A random-field ferromagnet on the square lattice, repeating every 25 sites

The infinite square lattice consists of the integer points (x, y), with metric R² = x² + y². Spins σ = ±1 have H = −Σ J σσ′ − Σ η σ, with bonds on the pairs at R² = 1. The couplings have periods (5,0) and (0,5). Counting x from 0 along each row, the rows y = 0 to 4 of a cell are abcde, fghij, klmno, pqrst, uvwxy. Two letters name a bond, which may cross into the next cell. Unless listed, J = 1 and η = 0.

Sample 1: η = −1 on m, x; η = 1 on g; η = −2 on k, u; η = −3 on f, i; η = 3 on d, h, j, r, s, y; η = −4 on v; η = 4 on l.
Sample 2: η = −1 on a; η = 1 on c, m, n, x; η = −2 on o, v; η = 2 on h, s; η = −3 on g, j, t; η = 3 on d, i, l, q, w; η = −4 on b, e, u, y; η = 4 on f, r.
Sample 3: η = −1 on l; η = 1 on i; η = −2 on b, g; η = 2 on y; η = −3 on d, r, t; η = 3 on e, h, v; η = −4 on j; η = 4 on o, p.
Sample 4: η = −1 on b, m; η = 1 on w, x, y; η = −2 on g; η = 2 on l; η = −3 on c, f, p, t; η = 3 on o, s, u; η = −4 on a, n, r; η = 4 on d, j.

Bound each sample's ground-state energy per cell, E₀, over all configurations of the infinite lattice.

Per cell, E = −S + 2W, where S is the sum of the strengths |J| and |η|, and W is that sum over the broken (positive) terms. A path of bonds between opposite fields, written [a…b], must break a bond or an end's field. If such paths are weighted so that those through each term add to at most its strength, their total weight is at most W. Those tried here repeat no letter and have at most 6 terms.

Sample 1 has S = 89. Its shortest candidates have 3 terms ([di], [dx], [fg], [fj], [hi], [hm], [ij], [kl], [lm], [mr], [sx], [uy], [xy]), and the best weights give W ≥ 9. Breaking di, fg, fj, hi, ij, kl, uy, m, x in every cell (a single letter is a field) would pay for these, but gives [gbv] no break. Allowing up to 4, 5 terms (33, 131 candidates) gives 13, 16.
The certificate puts weight 1 on [di], [fg], [fj], [hm], [hi], [ij], [sx], [fkl], [jok], [rwv], [rqv], [vuy], [hgbv], [kpts], [lqpu], [uaey]. So E₀ ≥ −89 + 2·16 = −57.
Setting σ = +1 on the whole cell breaks f, i, k, m, u, v, x, so W = 16 and E₀ = −57. The shortest paths proved 56% of W.

Sample 2 has S = 111. Its shortest candidates have 3 terms ([af], [bc], [de], [fg], [fj], [gh], [gl], [ij], [no], [qv], [st], [vw], [xy]), and the best weights give W ≥ 13. Breaking af, bc, de, fg, fj, gh, gl, ij, no, qv, st, vw, xy in every cell would pay for these, but gives [fko] no break. Allowing up to 4, 5 terms (72, 267 candidates) gives 15, 16.
The certificate puts weight 1 on [af], [bc], [de], [fg], [fj], [gl], [gh], [ij], [no], [qv], [st], [vw], [xy], [lko], [qpu], [fkpt]. So E₀ ≥ −111 + 2·16 = −79.
Setting σ = +1 only on c, d, h, i, l, m, n, q, r, s, w, x breaks bc, de, gh, gl, ij, kl, no, pq, qv, st, vw, xy, f, so W = 16 and E₀ = −79. The shortest paths proved 81% of W.

Sample 3 has S = 88. Its shortest candidates have 3 terms ([bv], [de], [di], [ej], [gh], [ij], [jo], [ot], [pt], [ty]), and the best weights give W ≥ 9. Breaking bv, de, ej, gh, jo, ot, pt, ty, i in every cell would pay for these, but gives [bch] no break. Allowing up to 4, 5 terms (32, 107 candidates) gives 16, 18.
The certificate puts weight 1 on [bv], [de], [ej], [gh], [ij], [jo], [ot], [pt], [ty], [bae], [dxy], [dch], [hmr], [lqp], [rwv], [rqv], [glkp], [jfko]. So E₀ ≥ −88 + 2·18 = −52.
Setting σ = +1 on the whole cell breaks b, d, g, j, l, r, t, so W = 18 and E₀ = −52. The shortest paths proved 50% of W. A ground state can break terms with spare strength only at zero density, and here these are af, au, bc, bg, cw, di, ey, fg, hi, in, lm, mn, no, ns, pu, rs, st, sx, uv, uy, wx, o, p.

Sample 4 has S = 100. Its shortest candidates have 3 terms ([au], [cd], [cw], [fj], [gl], [lm], [no], [ns], [ot], [pu], [rs], [rw], [st], [ty]), and the best weights give W ≥ 13. Breaking au, cd, fj, gl, lm, no, ns, ot, pu, rs, st, ty, w in every cell would pay for these, but gives [aej] no break. Allowing up to 4, 5 terms (58, 197 candidates) gives 18, 19.
The certificate puts weight 1 on [au], [cd], [fj], [gl], [lm], [ns], [no], [ot], [pu], [rw], [rs], [st], [ty], [aej], [bvu], [cwx], [din], [fko], [chij]. So E₀ ≥ −100 + 2·19 = −62.
Setting σ = +1 only on d, e, i, j, o, s, u, x, y breaks ae, au, cd, fj, hi, in, ko, no, ns, ot, pu, rs, st, ty, uv, wx, l, w, so W = 19 and E₀ = −62. The shortest paths proved 68% of W.

All this took 0.2 s, with the cell's paths already listed.